A one-dimensional cluster A₃BC with contact forces

The real line holds three bosons A of mass 5, one particle B of mass 1 and one particle C of mass 1. H = Σpᵢ²/2mᵢ + Σgᵢⱼδ(xᵢ − xⱼ) over ten pairs (ħ = 1), where g(AA) = −4, g(AB) = −1, g(AC) = 0 and g(BC) = −2. Is A₃BC stable, and where is the bottom E of its spectrum?

Decimal bounds, including those on the margin of stability, are rounded outwards (lower ones down, upper ones up). Percentages come from the printed bounds.

A pair of reduced mass μ has the cusp exp(−κ|x|), with κ = −μg: κ(AA) = 4 × 5/2 = 10, κ(AB) = 1 × 5/6 = 5/6, κ(AC) = 0 × 5/6 = 0 and κ(BC) = 2 × 1/2 = 1. So A₂ is bound at −½ × 10 × 4 = −20, AB is bound at −½ × 5/6 × 1 = −5/12 and BC is bound at −½ × 1 × 2 = −1.

Hall–Post: the internal kinetic energy is the sum of the pairs' relative ones with weights (mᵢ + mⱼ)/17, and each weight divides that pair's energy. That gives E ≥ −3 × 20/(10/17) − 3 × (5/12)/(6/17) − 1/(2/17) = −2737/24 ≥ −114.0417.

Barta: E is at least the least Hψ/ψ of any positive ψ. The product ψ of the ten cusps cancels every δ, and decays in each gap at the rate a = Σκ of the pairs spanning it. With vᵢ = −∂ᵢ ln ψ/mᵢ, the ten orderings up to reflection have
ordering | a | v | Hψ/ψ = −Σ½mv² | probability, rounded to sum to 1
AAABC | 125/6, 65/3, 5/2, 1 | −25/6, −1/6, 23/6, 3/2, 1 | −491/6 | 0.4464
AAACB | 125/6, 65/3, 5/2, 7/2 | −25/6, −1/6, 23/6, −1, 7/2 | −521/6 | 0.1275
AABAC | 125/6, 65/3, 131/6, 1 | −25/6, −1/6, −1/6, 25/6, 1 | −1573/18 | 0.0511
AABCA | 125/6, 65/3, 131/6, 125/6 | −25/6, −1/6, −1/6, 1, 25/6 | −1573/18 | 0.0025
AACAB | 125/6, 65/3, 68/3, 7/2 | −25/6, −1/6, −1, 23/6, 7/2 | −521/6 | 0.0141
AACBA | 125/6, 65/3, 68/3, 125/6 | −25/6, −1/6, −1, 11/6, 25/6 | −1603/18 | 0.0024
ABAAC | 125/6, 68/3, 131/6, 1 | −25/6, −11/6, 1/6, 25/6, 1 | −1603/18 | 0.0489
ABACA | 125/6, 68/3, 131/6, 125/6 | −25/6, −11/6, 1/6, 1, 25/6 | −1603/18 | 0.0023
ACAAB | 125/6, 131/6, 68/3, 7/2 | −25/6, −1, −1/6, 23/6, 7/2 | −521/6 | 0.0140
BAAAC | 7/2, 68/3, 131/6, 1 | −7/2, −23/6, 1/6, 25/6, 1 | −521/6 | 0.2908
The least value, in AACBA, ABAAC and ABACA, proves E ≥ −1603/18 ≥ −89.0556. The probabilities go as 1/Πa, and averaging with their unrounded values gives E ≤ −339/4 = −84.7500.

The v need not be a gradient. Squaring ∂ᵢ + mᵢvᵢ proves E ≥ −max Σ½mv² whenever the separation speeds of two neighbours, before and after their exchange, add up to at least −2g: 8 for AA, 2 for AB, 0 for AC and 4 for BC. The optimum rounds to this, with v reversed and negated in mirror images.
ordering | v | Σ½mv²
AAABC | −4.29, −0.29, 3.71, 2.14, 2.17 | 85.275
AAACB | −4.14, −0.14, 3.86, −0.9, 3.07 | 85.26445
AABAC | −4.18, −0.18, 0.46, 4.03, 1.18 | 85.16625
AABCA | −4.15, −0.15, −0.07, 1.22, 4.07 | 85.2714
AACAB | −4.14, −0.14, −0.96, 3.8, 3.43 | 85.34125
AACBA | −4.1, −0.1, −1.02, 1.69, 4.06 | 85.20725
ABAAC | −4.12, −1.29, 0.07, 4.07, 1.14 | 85.34235
ABACA | −4.11, −1.73, 0.19, 1.11, 4.04 | 85.237
ACAAB | −4.12, −1.01, −0.19, 3.81, 3.43 | 85.209
BAAAC | −3.04, −3.87, 0.13, 4.13, 1.02 | 85.26775
In BAAAC, for instance, BA has −0.83 + 2.83 = 2 with ABAAC, AA has 2 × 4 = 8 and AC has −3.11 + 3.11 = 0 with BAACA. Hence E ≥ −85.34235.

For an upper bound, let the rate in a gap depend freely on the two groups that it separates: a = 21.1 for A–A₂BC, 3.3 for B–A₃C, 1.4 for C–A₃B, 22.1 for A₂–ABC, 22.6 for AB–A₂C, 21.9 for AC–A₂B and 3.3 for BC–A₃.
ordering | probability | v | Σ½mv² | contacts Σga
AAABC | 0.3548 | −4.22, −0.2, 3.76, 1.9, 1.4 | 82.75 | −84.4 − 88.4 − 3.3 − 2.8 = −178.9
AAACB | 0.1505 | −4.22, −0.2, 3.76, 0, 3.3 | 85.41 | −84.4 − 88.4 − 6.6 = −179.4
AABAC | 0.0535 | −4.22, −0.2, 0.2, 4.1, 1.4 | 87.65 | −84.4 − 22.1 − 21.9 = −128.4
AABCA | 0.0035 | −4.22, −0.2, 0.2, 0.8, 4.22 | 89.48 | −84.4 − 22.1 − 43.8 = −150.3
AACAB | 0.0220 | −4.22, −0.2, −0.5, 3.86, 3.3 | 87.44 | −84.4 − 3.3 = −87.7
AACBA | 0.0034 | −4.22, −0.2, −0.5, 1.5, 4.22 | 90.39 | −84.4 − 45.2 − 21.1 = −150.7
ABAAC | 0.0523 | −4.22, −1.5, 0.14, 4.1, 1.4 | 88.70 | −21.1 − 22.6 − 87.6 = −131.3
ABACA | 0.0035 | −4.22, −1.5, 0.14, 0.8, 4.22 | 90.54 | −21.1 − 22.6 = −43.7
ACAAB | 0.0222 | −4.22, −0.8, −0.14, 3.86, 3.3 | 87.58 | −90.4 − 3.3 = −93.7
BAAAC | 0.3343 | −3.3, −3.86, 0.14, 4.1, 1.4 | 85.75 | −3.3 − 90.4 − 87.6 = −181.3
The unrounded entries give E ≤ −85.0142, and sums of 3, 8 and 24 such functions, with identical particles told apart and then symmetrized, give −85.0363, −85.0788 and −85.0888 (2.6 s).

Against E ≤ −85.0888, relative gaps are 34% for Hall–Post, 4.7% for Barta and 0.21% for the unrounded v, whose bound is −85.2675 (30 ms). Uncertified, the optimum's multipliers (and the trial state) give probability 0.374 (0.353) to BAAAC, 0.274 (0.333) to AAABC and 0.194 (0.155) to AAACB, the trial state's three likeliest orderings, while ⟨δ⟩ is 13.37 (13.37) for AA, 2.48 (2.45) for AB, 0.93 (1.07) for AC and 1.33 (1.20) for BC.

The same bound on the fragments gives thresholds of at least −83.7671 for C + A₃B, −81 for BC + A₃, at least −80.0001 for B + A₃C, at least −23.0297 for A + A₂BC, at least −21.6723 for AC + A₂B, at least −21.5797 for A₂ + ABC and at least −20.4168 for AB + A₂C. So A₃BC is stable, by at least 1.3217, or about 1.6% of |E|.